Raising a lower bound for paired electrons, a few operators at a time: two C–C σ bonds and one C–H σ bond of housane with its C1–C2 bond stretched to 2.10 Å

Housane (C₅H₈, SMILES C1CC2CC12, with its heavy atoms numbered from the left), with its C1–C2 bond stretched from 1.54 to 2.10 Å. Bond lengths in Å: C2–C3 1.52; C2–H9 1.08. We keep 6 electrons in 6 localized RHF/6-31G orbitals, and freeze the other 32. Filled in the mean field: 1 = σ(C2–C3), 2 = σ(C2–H9), 3 = σ(C1–C2). Empty: 4 = σ*(C1–C2), 5 = σ*(C2–C3), 6 = σ*(C2–H9).

We keep only the states in which every orbital is empty or holds a pair (seniority zero), so that each orbital is a pseudospin. Let b_p remove the pair from orbital p, and n_p = b_p†b_p. Operators on different orbitals commute, b_p b_p = 0 and b_p b_p† = 1 − n_p. Then H = Σ ε_p n_p + Σ_(p<q) [V_pq n_p n_q + K_pq (b_p†b_q + b_q†b_p)], where ε is the energy of a pair, V the repulsion of two pairs and K the exchange integral. It is defined by these rounded values, in millihartree, and any others are zero.
ε1 = −5112, ε2 = −5010, ε3 = −4069, ε4 = −3542, ε5 = −3323, ε6 = −3248
V12 = 1567, V13 = 1417, V14 = 1484, V15 = 2217, V16 = 1588, V23 = 1392, V24 = 1466, V25 = 1599, V26 = 2257, V34 = 1602, V35 = 1405, V36 = 1386, V45 = 1483, V46 = 1469, V56 = 1623
K12 = 16, K13 = 16, K14 = 18, K15 = 153, K16 = 18, K23 = 18, K24 = 22, K25 = 22, K26 = 158, K34 = 156, K35 = 13, K36 = 13, K45 = 18, K46 = 18, K56 = 21

E₀ is the lowest energy of this H for 3 pairs. Leaving out states can only raise the energy, so a lower bound for this H is not one for the whole active space. ⟨H⟩ is linear in the moments, the expectation values of normal-ordered products. As H is real, we can take the state to be real, so that a product and its adjoint have the same moment. Minimizing ⟨H⟩ over all values of the moments that meet a chosen set of necessary conditions is a semidefinite program, and gives a lower bound (the moment or sum-of-squares hierarchy, or bootstrap).

The conditions that we impose are:
- Products of occupations have the moments of some probability distribution over determinants with 3 pairs. Any other moment has the box bounds ±0.5.
- The square O†O has ⟨O†O⟩ ≥ 0 for every real combination O of the operators in a chosen basis, so that their moment matrix ⟨A†B⟩ is positive semidefinite. The basis can hold products of b, b† and n on up to two orbitals. The matrix has a block for each change in the number of pairs: b (with nb), b† (with nb†), b†b (with 1, n and nn), bb and b†b†. A moment enters the program when it first appears in H or in a condition, so a larger basis can bring new unknowns. So we test a candidate on the known part of its matrix, leaving out the operators whose products with it are new moments.

This H is small enough to diagonalize, so we do that first. To make a trial state, we take the main kets of the exact lowest state, and optimize and round their amplitudes. This trial state, which we don't normalize, gives an upper bound. Its kets list the orbitals that hold a pair.
ψ = 100|1 2 3⟩ − 22|1 2 4⟩ − 9|1 3 6⟩ − 8|2 3 5⟩ + 2|2 4 5⟩ + 2|1 4 6⟩ − |1 3 4⟩ − |1 3 5⟩ + |3 5 6⟩
Its energy is U ≈ −9876.620, and its correlation energy, counted from its first ket, is 62. The orbitals hold 1.99, 1.98, 1.91, 0.09, 0.01 and 0.02 electrons. By the gap we mean U minus the lower bound, and by a gain or loss a rise or fall of the lower bound. We also use E₀ to judge our progress and decide when to stop.

We start with an empty basis. The bound is then −10495.

At each step we look for single operators or small groups that would rule out the current minimizer, and shortlist them, mainly by cheap estimates that use ψ. We try each candidate by solving again, and keep the one that raises the bound most per operator. Those that we show or work through are picked afterwards: the winner, and a sample that favours large gains and violations. Choices are made before rounding, and ties or very near ties are broken arbitrarily. Gains, losses and computed bounds follow from the rounded gaps, so a very small gain or loss shows as zero. Moments, matrix entries, weights and other diagnostics are each rounded from unrounded values, so they can disagree in the last digits, or show as zero when small. Numbers are computed in floating point unless they are called proved. Proved bounds are rounded outwards, and the windows between them come from the printed numbers, as do percentages. By the minimizer we mean the optimal moments, taken near their analytic centre if they aren't unique.

The dual solution is a certificate: it writes ⟨H⟩ as the bound plus nonnegative terms, such as weighted squares. A term's slack is its value in ψ, so the slacks add up to the gap and show where the bound, or ψ, falls short. In a tight certificate, an operator's square can therefore have a large weight only if the operator nearly annihilates ψ. A certificate's split into squares isn't unique, so squares that we quote in different places can come from different splits.

Step 1. The gap is 618. We try 12 candidates, and show 10.
Terms with most slack, taking at most one from each block: 316(0.5 + ⟨b2†b6⟩) has 130; 306(0.5 + ⟨b1†b5⟩) has 128.
(a) The minimizer has ⟨b2†b6⟩ = −0.5 (−0.09 in ψ; coefficient 316 in ⟨H⟩, counting every term with this moment), ⟨n2⟩ = 1, ⟨n6⟩ = 0 and ⟨n2n6⟩ = 0. For O = b2†b6 + 0.4 n2,
⟨O†O⟩ = [⟨n6⟩ − ⟨n2n6⟩] + 0.16⟨n2⟩ + 0.8⟨b2†b6⟩ = 0.00 + 0.16 − 0.40 = −0.24, against 0.10 in ψ.
Adding n2 and b2†b6 would constrain ⟨b2†b6⟩, whose box-bound term has slack 130. They gain 144.
(b) For O = n6b2† + 0.4 n2b6†,
⟨O†O⟩ = [⟨n6⟩ − ⟨n2n6⟩] + 0.16[⟨n2⟩ − ⟨n2n6⟩] + 0.8⟨b2†b6⟩ = 0.00 + 0.16 − 0.40 = −0.24, against 0.10 in ψ.
Adding n2b6† and n6b2† would constrain ⟨b2†b6⟩, whose box-bound term has slack 130. They gain 144.
(c) The minimizer has ⟨b2†b3⟩ = −0.5 (0.00 in ψ; coefficient 36 in ⟨H⟩), ⟨b1†b2⟩ = −0.5 (0.00 in ψ; coefficient 32 in ⟨H⟩), ⟨b1†b3⟩ = −0.5 (0.00 in ψ; coefficient 32 in ⟨H⟩), ⟨n1⟩ = 1 and ⟨n3⟩ = 1. For O = b1† + b2† + b3†,
⟨O†O⟩ = [1 − ⟨n1⟩] + [1 − ⟨n2⟩] + [1 − ⟨n3⟩] + 2⟨b1†b2⟩ + 2⟨b1†b3⟩ + 2⟨b2†b3⟩ = 0.00 + 0.00 + 0.00 − 1.00 − 1.00 − 1.00 = −3.00, against 0.07 in ψ.
Adding b1†, b2† and b3† would constrain ⟨b2†b3⟩, ⟨b1†b2⟩ and ⟨b1†b3⟩, whose box-bound terms have slack 18 + 16 + 16 = 50. They gain 50.
Gains from other candidates: b6†b2 and n6 → 144; b2, b5 and b6 → 186; b2 and b6 → 144; b4, b5 and b6 → 57; b2† and b6† → 142; b6† and n6b2† → 144; n1b2† and n2b1† → 16.
We keep n2 and b2†b6. To see why b2†b6 and n2 go together, note that b2†b6|1 3 6⟩ = n2|1 2 3⟩. These kets have amplitudes −9 and 100 in ψ, so they cancel in b2†b6 + 0.09 n2. Its square averages to 0.000010 in ψ, against 0.0081 for b2†b6 alone. The new certificate has n2 in the square of b2†b6 + 0.09 n2, with weight 1791, and its cross terms with n2 supply all of the coefficient 316 of ⟨b2†b6⟩ in ⟨H⟩.

Step 2. The gap is 474. We try 14 candidates, and show 11.
(a) The minimizer has ⟨b1†b5⟩ = −0.5 (−0.08 in ψ; coefficient 306 in ⟨H⟩), ⟨n1⟩ = 1, ⟨n5⟩ = 0 and ⟨n1n5⟩ = 0. For O = b1†b5 + 0.4 n1,
⟨O†O⟩ = [⟨n5⟩ − ⟨n1n5⟩] + 0.16⟨n1⟩ + 0.8⟨b1†b5⟩ = 0.00 + 0.16 − 0.40 = −0.24, against 0.10 in ψ.
Adding n1 and b1†b5 would bring in the new moments ⟨n1b2†b6⟩, ⟨n2b1†b5⟩ and ⟨b1†b6†b2b5⟩, and constrain ⟨b1†b5⟩, whose box-bound term has slack 128. They gain 140, though neither helps alone.
(b) The minimizer has ⟨b2†b3⟩ = −0.5 (0.00 in ψ; coefficient 36 in ⟨H⟩), ⟨n2⟩ = 0.99, ⟨n3⟩ = 1 and ⟨n2n3⟩ = 0.99. For O = b2†b3 + 0.4 n2,
⟨O†O⟩ = [⟨n3⟩ − ⟨n2n3⟩] + 0.16⟨n2⟩ + 0.8⟨b2†b3⟩ = 0.01 + 0.16 − 0.40 = −0.23, against 0.17 in ψ.
Adding b2†b3 would bring in the new moment ⟨n2b3†b6⟩, and constrain ⟨b2†b3⟩ and ⟨b3†b6⟩, whose box-bound terms have slack 18 + 13 = 31. It gains 15.
(c) The minimizer has ⟨b1†b2⟩ = −0.5 (0.00 in ψ; coefficient 32 in ⟨H⟩) and ⟨b1†b3⟩ = −0.5 (0.00 in ψ; coefficient 32 in ⟨H⟩). For O = b1† + b2† + b3†,
⟨O†O⟩ = [1 − ⟨n1⟩] + [1 − ⟨n2⟩] + [1 − ⟨n3⟩] + 2⟨b1†b2⟩ + 2⟨b1†b3⟩ + 2⟨b2†b3⟩ = 0.00 + 0.01 + 0.00 − 1.00 − 1.00 − 1.00 = −2.99, against 0.07 in ψ.
Adding b1†, b2† and b3† would constrain ⟨b2†b3⟩, ⟨b1†b2⟩ and ⟨b1†b3⟩, whose box-bound terms have slack 18 + 16 + 16 = 50. They gain 50.
Gains from other candidates: b2†b1 → 13; b1 and b5 → 139; b1, b5 and b6 → 175; b4, b5 and b6 → 57; b1† and b5† → 138; b1† and n1b5† → 139; b5† and n5b1† → 140; n1b5† and n5b1† → 140.
We keep n1 and b1†b5. Note that b1†b5|2 3 5⟩ = n1|1 2 3⟩. These kets have amplitudes −8 and 100 in ψ, so they cancel in b1†b5 + 0.08 n1. Its square averages to 0.000016 in ψ, against 0.0065 for b1†b5 alone. The new certificate has n1 in the square of b1†b5 + 0.08 n1, with weight 1822, and its cross terms with n1 supply all of the coefficient 306 of ⟨b1†b5⟩ in ⟨H⟩.

Step 3. The gap is 334. We try 15 candidates, and show 9.
Terms with most slack: 312(0.5 + ⟨b3†b4⟩) has 90; 668⟨n1n2n4⟩ has 30.
(a) The minimizer has ⟨b1†b3⟩ = −0.5 (0.00 in ψ; coefficient 32 in ⟨H⟩), ⟨n1⟩ = 0.99, ⟨n3⟩ = 1 and ⟨n1n3⟩ = 0.99. For O = b1†b3 + 0.4 n1,
⟨O†O⟩ = [⟨n3⟩ − ⟨n1n3⟩] + 0.16⟨n1⟩ + 0.8⟨b1†b3⟩ = 0.01 + 0.16 − 0.40 = −0.23, against 0.17 in ψ.
Adding b1†b3 would bring in the new moments ⟨n1b3†b5⟩, ⟨n2b1†b3⟩ and ⟨b1†b6†b2b3⟩, and constrain ⟨b1†b3⟩ and ⟨b3†b5⟩, whose box-bound terms have slack 16 + 13 = 29. It gains 13.
(b) The minimizer has ⟨b1†b2⟩ = −0.5 (0.00 in ψ; coefficient 32 in ⟨H⟩), ⟨n2⟩ = 0.99 and ⟨n1n2⟩ = 0.99. For O = b1†b2 + 0.8 n1 − 0.5 n2,
⟨O†O⟩ = [⟨n2⟩ − ⟨n1n2⟩] + 0.64⟨n1⟩ + 0.25⟨n2⟩ + 1.6⟨b1†b2⟩ − 0.8⟨n1n2⟩ = 0.00 + 0.63 + 0.25 − 0.80 − 0.79 = −0.71, against 0.10 in ψ.
Adding b1†b2 would bring in the new moment ⟨n1b2†b5⟩, and constrain ⟨b2†b5⟩ and ⟨b1†b2⟩, whose box-bound terms have slack 22 + 16 = 38. It gains 16.
(c) The minimizer has ⟨b3†b4⟩ = −0.5 (−0.21 in ψ; coefficient 312 in ⟨H⟩), ⟨n4⟩ = 0 and ⟨n3n4⟩ = 0. For O = b3†b4 + 0.4 n3,
⟨O†O⟩ = [⟨n4⟩ − ⟨n3n4⟩] + 0.16⟨n3⟩ + 0.8⟨b3†b4⟩ = 0.00 + 0.16 − 0.40 = −0.24, against 0.031 in ψ.
Adding n3 and b3†b4 would bring in 6 new moments, and constrain ⟨b3†b4⟩, whose box-bound term has slack 90. They gain 121, though neither helps alone.
Gains from other candidates: b1†b6 → 15; b2†b1 → 16; b2†b5 → 18; b3 and b4 → 121; b4† and n4b3† → 121; n3b4† and n4b3† → 121.
We keep n3 and b3†b4. Note that b3†b4|1 2 4⟩ = n3|1 2 3⟩. These kets have amplitudes −22 and 100 in ψ, so they cancel in b3†b4 + 0.22 n3. Its square averages to 0.00002 in ψ, against 0.046 for b3†b4 alone. The new certificate has n3 in the square of b3†b4 + 0.22 n3, with weight 703, and its cross terms with n3 supply all of the coefficient 312 of ⟨b3†b4⟩ in ⟨H⟩.

In tables, O combines the new operators, and perhaps some already in the basis, so that its square has a negative average at the minimizer.

Step 4. The gap is 212.8. We try 19 candidates, and show 9.
Terms with most slack: 44(0.5 + ⟨b2†b4⟩) has 22; 44(0.5 + ⟨b2†b5⟩) has 22; 42(0.5 + ⟨b5†b6⟩) has 21.
The off-diagonal moments that lower the minimizer's energy most, relative to ψ, are ⟨b2†b4⟩ = −0.5 (−0.01 in ψ; coefficient 44 in ⟨H⟩), ⟨b2†b5⟩ = −0.5 (−0.01 in ψ; coefficient 44 in ⟨H⟩) and ⟨b5†b6⟩ = −0.5 (0.00 in ψ; coefficient 42 in ⟨H⟩).
The minimizer has ⟨b1†b2⟩ = −0.5 (0.00 in ψ; coefficient 32 in ⟨H⟩), ⟨n1⟩ = 0.99, ⟨n2⟩ = 0.99 and ⟨n1n2⟩ = 0.99. For O = b2†b1 + 0.8 n2 − 0.5 n1,
⟨O†O⟩ = [⟨n1⟩ − ⟨n1n2⟩] + 0.64⟨n2⟩ + 0.25⟨n1⟩ + 1.6⟨b1†b2⟩ − 0.8⟨n1n2⟩ = 0.00 + 0.63 + 0.25 − 0.80 − 0.79 = −0.71, against 0.10 in ψ.
Adding b2†b1 would bring in the new moments ⟨n3b1†b2⟩, ⟨b1†b3†b2b4⟩ and ⟨n2b1†b6⟩, and constrain ⟨b1†b6⟩ and ⟨b1†b2⟩, whose box-bound terms have slack 18 + 16 = 34. It gains 15.7.
Other candidates:
add | O | ⟨O†O⟩ | in ψ | gain
b1†b2 | b1†b2 + 0.8 n1 − 0.5 n2 | −0.70 | 0.10 | 15.7
b2†b3 | b2†b3 + 0.4 n2 | −0.23 | 0.17 | 17.3
b2†b4 | b2†b4 + 0.4 n2 | −0.24 | 0.15 | 18.3
b2†b5 | b2†b5 + 0.4 n2 | −0.24 | 0.15 | 18.5
b3†b6 | b3†b6 + 0.4 n3 | −0.25 | 0.15 | 11.5
b4, b5, b6 | b4 + b5 + b6 | −2.9 | 0.06 | 55.9
b5, b6 | b5 + b6 | −1.0 | 0.02 | 20.7
b1†, b2†, b3† | b1† + b2† + b3† | −2.9 | 0.07 | 48.9
We keep b4, b5 and b6.

Step 5. The gap is 156.9. We try 21 candidates, and show 8.
Slack in each block or other part of the certificate, leaving out any that rounds to zero: box bounds 155, determinants 1, b 1.
Terms with most slack: 44(0.5 + ⟨b2†b4⟩) has 22; 44(0.5 + ⟨b2†b5⟩) has 22; 36(0.5 + ⟨b2†b3⟩) has 18.
(a) The minimizer has ⟨b1†b3⟩ = −0.5 (0.00 in ψ; coefficient 32 in ⟨H⟩), ⟨n1⟩ = 0.99, ⟨n3⟩ = 0.95 and ⟨n1n3⟩ = 0.94. For O = b3†b1 + 0.8 n3 − 0.6 n1,
⟨O†O⟩ = [⟨n1⟩ − ⟨n1n3⟩] + 0.64⟨n3⟩ + 0.36⟨n1⟩ + 1.6⟨b1†b3⟩ − 0.96⟨n1n3⟩ = 0.05 + 0.61 + 0.36 − 0.80 − 0.90 = −0.68, against 0.10 in ψ.
Adding b3†b1 would bring in the new moments ⟨n2b1†b3⟩, ⟨n3b1†b4⟩ and ⟨b1†b2†b3b6⟩, and constrain ⟨b1†b4⟩ and ⟨b1†b3⟩, whose box-bound terms have slack 18 + 16 = 34. It gains 14.8.
(b) The minimizer has ⟨b1†b4⟩ = −0.5 (0.00 in ψ; coefficient 36 in ⟨H⟩), ⟨b2†b4⟩ = −0.5 (−0.01 in ψ; coefficient 44 in ⟨H⟩), ⟨b1†b2⟩ = −0.5 (0.00 in ψ; coefficient 32 in ⟨H⟩), ⟨n2⟩ = 0.99, ⟨n4⟩ = 0.05, ⟨b2†b3⟩ = −0.5 and ⟨b3†b4⟩ = −0.22. For O = b4 + 0.6 b1 + 0.6 b2 + 0.5 b3,
⟨O†O⟩ = ⟨n4⟩ + 0.36⟨n1⟩ + 0.36⟨n2⟩ + 0.25⟨n3⟩ + 1.2⟨b1†b4⟩ + 1.2⟨b2†b4⟩ + ⟨b3†b4⟩ + 0.72⟨b1†b2⟩ + 0.6⟨b1†b3⟩ + 0.6⟨b2†b3⟩ = 1.00 (diagonal) − 2.38 (cross terms) = −1.38, against 0.78 in ψ.
Adding b1, b2 and b3 would constrain ⟨b2†b4⟩, ⟨b2†b5⟩, ⟨b2†b3⟩, ⟨b1†b4⟩ and 5 more, whose box-bound terms have slack 22 + 22 + 18 + 18 + 76 = 156. They gain 120.6, and separately they gain 27.4, 33.0 and 24.3.
Gains from other candidates: b1†b4 → 14.9; b1 → 27.4; b1 and b2 → 75.5; b1 and b3 → 64.9; b3 → 24.3; b1†, b2† and b3† → 49.0.
We keep b1, b2 and b3. Note that b5|2 3 5⟩ = b1|1 2 3⟩. These kets have amplitudes −8 and 100 in ψ, so they cancel in b5 + 0.08 b1. Its square averages to 0.00011 in ψ, against 0.0066 for b5 alone. The new certificate has b1 in the square of b5 + 0.16 b1 + 0.12 b4 + 0.12 b6 + …, with weight 939, and its cross terms with b1 supply all of the coefficient 36 of ⟨b1†b4⟩ in ⟨H⟩.

Step 6. The gap is 36.3. We try 31 candidates, and show 11.
(a) The minimizer has ⟨b1†b3⟩ = −0.48 (0.00 in ψ; coefficient 32 in ⟨H⟩), ⟨n1⟩ = 0.99, ⟨n3⟩ = 0.96 and ⟨n1n3⟩ = 0.96. For O = b3 − 0.9 n1b3 + 0.4 b1,
⟨O†O⟩ = ⟨n3⟩ + 0.81⟨n1n3⟩ + 0.16⟨n1⟩ − 1.8⟨n1n3⟩ + 0.8⟨b1†b3⟩ = 0.96 + 0.78 + 0.16 − 1.73 − 0.38 = −0.21, against 0.17 in ψ.
Adding n1b3 would bring in the new moments ⟨n1b2†b3⟩, ⟨n1b3†b5⟩ and ⟨n1b3†b6⟩. It gains 9.2.
(b) The minimizer has ⟨b1†b2⟩ = −0.5 (0.00 in ψ; coefficient 32 in ⟨H⟩), ⟨n2⟩ = 0.99 and ⟨n1n2⟩ = 0.99. For O = b1†b2 + 0.8 n1 − 0.5 n2,
⟨O†O⟩ = [⟨n2⟩ − ⟨n1n2⟩] + 0.64⟨n1⟩ + 0.25⟨n2⟩ + 1.6⟨b1†b2⟩ − 0.8⟨n1n2⟩ = 0.00 + 0.63 + 0.25 − 0.80 − 0.79 = −0.71, against 0.10 in ψ.
Adding b1†b2 would bring in the new moments ⟨n1b2†b5⟩, ⟨n3b1†b2⟩ and ⟨b1†b4†b2b3⟩. It gains 11.4.
(c) For O = b1†b3 + 0.4 n1,
⟨O†O⟩ = [⟨n3⟩ − ⟨n1n3⟩] + 0.16⟨n1⟩ + 0.8⟨b1†b3⟩ = 0.00 + 0.16 − 0.38 = −0.22, against 0.17 in ψ.
Adding b1†b3 would bring in the new moments ⟨n1b3†b5⟩, ⟨n2b1†b3⟩ and ⟨b1†b6†b2b3⟩. It gains 10.2.
Gains from other candidates: b2†b1 → 11.4; b2†b3 → 11.2; b3†b1 → 9.6; n1b2 → 10.1; n2b3 → 10.0; b1†, b2† and b3† → 34.4; b1† and n1b2† → 11.5; n1b2† and n2b1† → 11.5.
We keep b1†b2. The new certificate has b1†b2 in the square of b1†b2 + 0.69 n1 − 0.69 n2, with weight 18, and its cross terms with b1†b2 supply 24 of the coefficient 32 of ⟨b1†b2⟩ in ⟨H⟩.

Step 7. The gap is 24.85. We try 31 candidates.
Slack by part: box bounds 23.4, determinants 0.2, b†b 0.3, b 1.0.
Off the diagonal, the energy is lowered most by ⟨b2†b3⟩ = −0.5 (0.00 in ψ; coefficient 36 in ⟨H⟩) and ⟨b1†b3⟩ = −0.5 (0.00 in ψ; coefficient 32 in ⟨H⟩).
As a check, we then solve for each operator not yet in block b†b, with these gains: the constant → 0.07; b1†b3 → 10.75; b1†b4 → 0.10; b1†b6 → 0.01; b2†b1 → 0.07; b2†b3 → 11.74; b2†b4 → 0.06; b2†b5 → 0.01; b3†b1 → 10.16; b3†b2 → 11.08; b3†b5 → 0.02; b3†b6 → 0.02; b4†b1 → 0.00; b4†b2 → 0.00; b4†b3 → 0.00; n4 → 0.00; b4†b5 → 0.00; b4†b6 → 0.00; b5†b1 → 0.07; b5†b2 → 0.21; b5†b3 → 0.00; b5†b4 → 0.00; n5 → 0.00; b5†b6 → 0.00; b6†b1 → 0.00; b6†b2 → 0.00; b6†b3 → 0.00; b6†b4 → 0.00; b6†b5 → 0.00; n6 → 0.00; n1n2 → 0.07; n1n3 → 0.07; n1n4 → 0.00; n1n5 → 0.00; n1n6 → 0.00; n2n3 → 0.00; n2n4 → 0.00; n2n5 → 0.07; n2n6 → 0.00; n3n4 → 0.00; n3n5 → 0.00; n3n6 → 0.00; n4n5 → 0.00; n4n6 → 0.00; n5n6 → 0.00.
The best of these is also the best of our candidates. We keep b2†b3.

Step 8. The gap is 13.11. We try 31 candidates, and show 8.
Slack by part: box bounds 11.1, determinants 0.2, b†b 0.8, b 1.0.
(a) The minimizer has ⟨b1†b3⟩ = −0.5 (0.00 in ψ; coefficient 32 in ⟨H⟩), ⟨n1⟩ = 0.99, ⟨n3⟩ = 0.96 and ⟨n1n3⟩ = 0.95. For O = b3 − 0.9 n1b3 + 0.5 b1,
⟨O†O⟩ = ⟨n3⟩ + 0.81⟨n1n3⟩ + 0.25⟨n1⟩ − 1.8⟨n1n3⟩ + ⟨b1†b3⟩ = 0.96 + 0.77 + 0.25 − 1.71 − 0.50 = −0.23, against 0.26 in ψ.
Adding n1b3 would bring in the new moments ⟨n1b3†b5⟩ and ⟨n1b3†b6⟩. It gains 9.19.
(b) For O = b1†b3 + 0.4 n1,
⟨O†O⟩ = [⟨n3⟩ − ⟨n1n3⟩] + 0.16⟨n1⟩ + 0.8⟨b1†b3⟩ = 0.01 + 0.16 − 0.40 = −0.23, against 0.17 in ψ.
Adding b1†b3 would bring in the new moments ⟨n1b3†b5⟩, ⟨n2b1†b3⟩ and ⟨b1†b6†b2b3⟩, and constrain ⟨b1†b3⟩, whose box-bound term has slack 11.1. It gains 11.00.
(c) For O = n1b3† + n3b1†,
⟨O†O⟩ = [⟨n1⟩ − ⟨n1n3⟩] + [⟨n3⟩ − ⟨n1n3⟩] + 2⟨b1†b3⟩ = 0.04 + 0.01 − 1.00 = −0.95, against 0.052 in ψ.
Adding n1b3† and n3b1† would constrain ⟨b1†b3⟩, whose box-bound term has slack 11.1. They gain 10.72.
Gains from other candidates: the constant, b3†b2 and b4†b2 → 0.58; b3†b1 → 10.31; n3b1 → 6.32; b1† and b3† → 10.72; b3† and n3b1† → 10.72.
We keep b1†b3. The new certificate has b1†b3 in the square of b1†b3 + 0.87 b1†b2 + 0.81 b2†b3 + 0.76 n1 + …, with weight 15, and its cross terms with b1†b3 supply 22 of the coefficient 32 of ⟨b1†b3⟩ in ⟨H⟩.

If a square averages to −v at the minimizer, forcing it up to zero should raise the bound by about kv²/2, where k is its stiffness. A new operator often gains more than that, since it allows other squares too. One extra solve gives the stiffness of every square: 1/k = gᵀ(∇²Φ)⁻¹g, where g is the gradient of that average with respect to the independent moments, and Φ = −μ Σ log det is the interior-point solver's barrier, summed over the blocks and scalar inequalities, at the central path's point with μ = gap/200. These estimates can be a poor guide, so we leave them out at steps where box bounds account for much of the gap, and out of a step's table, or its set of worked examples, if that has an estimate far above the gap.

Step 9. The gap is 2.107. We try 32 candidates, and show 10.
Slack by part: determinants 0.17, b†b 0.90, b 1.04.
Terms with most slack: the square of b2†b3 + 0.96 b1†b2 + 0.89 b1†b3 + 0.82 n1 + … with weight 15 has 0.9; the square of b4 + 0.65 b6 + 0.56 b5 + 0.23 b3 + … with weight 550 has 0.9.
(a) The minimizer has ⟨n2n4⟩ = 0.0490 (0.0459 in ψ) and ⟨b2†b4⟩ = −0.025 (−0.009 in ψ; coefficient 44 in ⟨H⟩). For A = b2†b4 and B = n2,
⟨A†A⟩ = ⟨n4⟩ − ⟨n2n4⟩ = 0
⟨A†B⟩ = ⟨b2†b4⟩ = −0.025, ⟨B†B⟩ = ⟨n2⟩ = 0.99
So O = A + 0.03B has ⟨O†O⟩ = −0.00061, against 0.00080 in ψ.
Adding b2†b4 would bring in 5 new moments, and give the enlarged matrix the lowest eigenvalue −0.0012, whose eigenvector's square has stiffness 7100, which suggests a gain of 0.005. It gains 0.017.
(b) The minimizer has ⟨n1b2†b3⟩ = −0.018 (0.002 in ψ; coefficient 0 in ⟨H⟩), ⟨n1⟩ = 0.993, ⟨n2⟩ = 0.992, ⟨n4⟩ = 0.05, ⟨n1n3⟩ = 0.944, ⟨b2†b4⟩ = −0.025 and ⟨n1b3†b4⟩ = −0.211. For O = n1b3† + 0.9 b2† + 0.2 b4†,
⟨O†O⟩ = [⟨n1⟩ − ⟨n1n3⟩] + 0.81[1 − ⟨n2⟩] + 0.04[1 − ⟨n4⟩] + 1.8⟨n1b2†b3⟩ + 0.4⟨n1b3†b4⟩ + 0.36⟨b2†b4⟩ = 0.049 + 0.006 + 0.038 − 0.032 − 0.084 − 0.009 = −0.032, against 0.0077 in ψ.
Adding b2†, b4† and n1b3† would give eigenvalue −0.018 and stiffness 4400, so we expect 0.71. They gain 0.266.
(c) The minimizer has ⟨b1†b3⟩ = −0.019 (0.000 in ψ; coefficient 32 in ⟨H⟩), ⟨n1n4⟩ = 0.05 and ⟨b1†b4⟩ = −0.02. For O = n1b3† + 0.9 b1† + 0.2 n1b4†,
⟨O†O⟩ = [⟨n1⟩ − ⟨n1n3⟩] + 0.81[1 − ⟨n1⟩] + 0.04[⟨n1⟩ − ⟨n1n4⟩] + 1.8⟨b1†b3⟩ + 0.4⟨n1b3†b4⟩ + 0.36⟨b1†b4⟩ = 0.049 + 0.006 + 0.038 − 0.034 − 0.084 − 0.007 = −0.032, against 0.0056 in ψ.
Adding b1†, n1b3† and n1b4† would give eigenvalue −0.019 and stiffness 3000, so we expect 0.54. They gain 0.143.
Gains from other candidates: b3†b1 → 0.058; b3†b2 → 0.088; b5†b3 → 0.109; b6†b3 → 0.088; n1n3 and n2n3 → 0.184; n2b4 → 0.016; b1†, b3† and b4† → 0.180.
We keep b5†b3. Note that b1†b3|2 3 5⟩ = b5†b3|1 2 3⟩. These kets have amplitudes −8 and 100 in ψ, so they cancel in b1†b3 + 0.08 b5†b3. Its square averages to 0.000008 in ψ, against 0.0061 for b1†b3 alone. The new certificate has b5†b3 in the square of b1†b3 + 0.19 b1†b2 + 0.15 n1 + 0.08 b5†b3 + …, with weight 45.

Steps 10 to 17, showing only what we keep:
step | gap | add | O | ⟨O†O⟩ | in ψ | gain
10 | 1.998 | b6†b3 | b2†b3 + 0.3 n2 − 0.3 n3 + 0.1 b6†b3 | −0.0051 | 0.0064 | 0.220
11 | 1.778 | b5†b2 | b1†b2 + 0.5 n1 − 0.5 n2 + 0.1 b5†b2 | −0.0073 | 0.0038 | 0.227
12 | 1.551 | n3b6 | b5 − n3b6 | −0.38 | 0.013 | 0.088
13 | 1.463 | n3b4 | n3b4 − 0.3 n3b6 | −0.00084 | 0.00028 | 0.250
14 | 1.213 | n3b1 | b4 + 0.4 b1 − 0.4 n3b1 + 0.2 b3 | −0.012 | 0.0078 | 0.256
15 | 0.957 | b4†b3 | b2†b3 + 0.5 n2 − 0.5 n3 + 0.1 b4†b3 + 0.1 b6†b3 | −0.0052 | 0.0026 | 0.261
16 | 0.696 | 1 | n3 − 0.6 b1†b2 − 0.23 b4†b3 − 1 | −0.0029 | 0.0024 | 0.105
17 | 0.591 | b2†b4 | b2†b4 − 0.8 n3 + 0.2 b4†b3 + 0.8 | −0.0026 | 0.0010 | 0.053

With 24 operators added, the bound is −9877.158 and the gap is 0.538. We stop here, because little is left to gain in this way.

Gains from completing one block: b†b → 0.192; b → 0.184; b† → 0.191; bb → 0.056; b†b† → 0.098.
Putting every allowed operator into the basis would leave a gap of 0.346.

For a proof in whole numbers, we take the conditions that we chose, and leave out operators or split blocks wherever that loses little. We then search for whole numbers near their sum-of-squares certificate for 20⟨H⟩, by lattice reduction and simulated annealing, having found nothing good enough for 10⟨H⟩. Each Gram matrix Z below is given by its lower triangle. It is positive semidefinite, since in Gaussian elimination every pivot is positive, and so Σ Z_AB ⟨A†B⟩ ≥ 0.

b1†b5: 2617
b1†b2: 0 2349
n3: 0 −81 1404
1: 421 255 −1271 1263
b1†b3: 0 0 −227 225 1222
b2†b3: 0 13 −331 323 81 374
b2†b4: 0 −19 −386 334 0 32 345
n2: −199 −184 −137 47 0 10 56 74
b4†b3: 0 0 −319 288 61 76 88 32 73
b5†b2: −2 199 −7 21 0 1 0 −15 0 17
b5†b3: −10 0 −19 18 104 7 0 0 5 0 9
b6†b3: 0 0 −25 25 24 30 0 0 6 0 2 3
Pivots: 2617, 2349, 1401, 31, 1171, 277, 222, 0.06, 0.29, 0.12, 0.03, 0.02

n3b4: 39836
b6: 3592 35639
b5: −5 420 30217
b4: −12573 360 360 12620
n3b6: −3534 −469 −2 −64 641
b3: −2784 235 242 2800 −13 623
b2: 310 3160 419 50 −30 27 286
b1: −283 360 2639 360 −14 95 65 247
n3b1: 537 9 −104 −315 −19 −70 0 −22 15
Pivots: 39836, 35315, 30212, 8585, 167, 0.22, 0.05, 4.6, 0.005

Subtract the averages of all these from 20⟨H⟩. For example, these coefficients of 20⟨H⟩ split as follows:
⟨b1†b5⟩: 6120 = 842 (b†b) + 5278 (b)
⟨b2†b3⟩: 720 = 666 (b†b) + 54 (b)
⟨b2†b4⟩: 880 = 780 (b†b) + 100 (b)
⟨b2†b5⟩: 880 = 42 (b†b) + 838 (b)
⟨b2†b6⟩: 6320 = 6320 (b)
⟨b3†b4⟩: 6240 = 640 (b†b) + 5600 (b)
⟨b4†b6⟩: 720 = 720 (b)
⟨b5†b6⟩: 840 = 840 (b)
The part of the remainder that has only occupations is −1263 − 102487⟨n1⟩ − 103020⟨n2⟩ − 82546⟨n3⟩ − 83805⟨n4⟩ − 99294⟨n5⟩ − 100599⟨n6⟩ + 33689⟨n1n2⟩ + 29591⟨n1n3⟩ + 29680⟨n1n4⟩ + 46957⟨n1n5⟩ + 31760⟨n1n6⟩ + 28488⟨n2n3⟩ + 29665⟨n2n4⟩ + 31997⟨n2n5⟩ + 45140⟨n2n6⟩ + 17423⟨n3n4⟩ + 28109⟨n3n5⟩ + 28020⟨n3n6⟩ + 29660⟨n4n5⟩ + 29380⟨n4n6⟩ + 32460⟨n5n6⟩.
Its lowest values on determinants are −197548 on n1n2n3, −197541 on n1n2n4, −197529 on n2n3n5, −197524 on n1n3n6, −197334 on n1n4n6 and −196780 on n1n2n6.
Every other moment cancels.
So E₀ ≥ −197548/20. The computed bound was −9877.158, so this shorter proof gives up 0.242.

With the trial state, we have proved −9877.400 ≤ E₀ ≤ −9876.619, a window of 0.781, or 1.3% of ψ's correlation energy. Our earlier diagonalization gave E₀ ≈ −9876.966, so the lower bound is off by 0.434 and the upper by 0.347.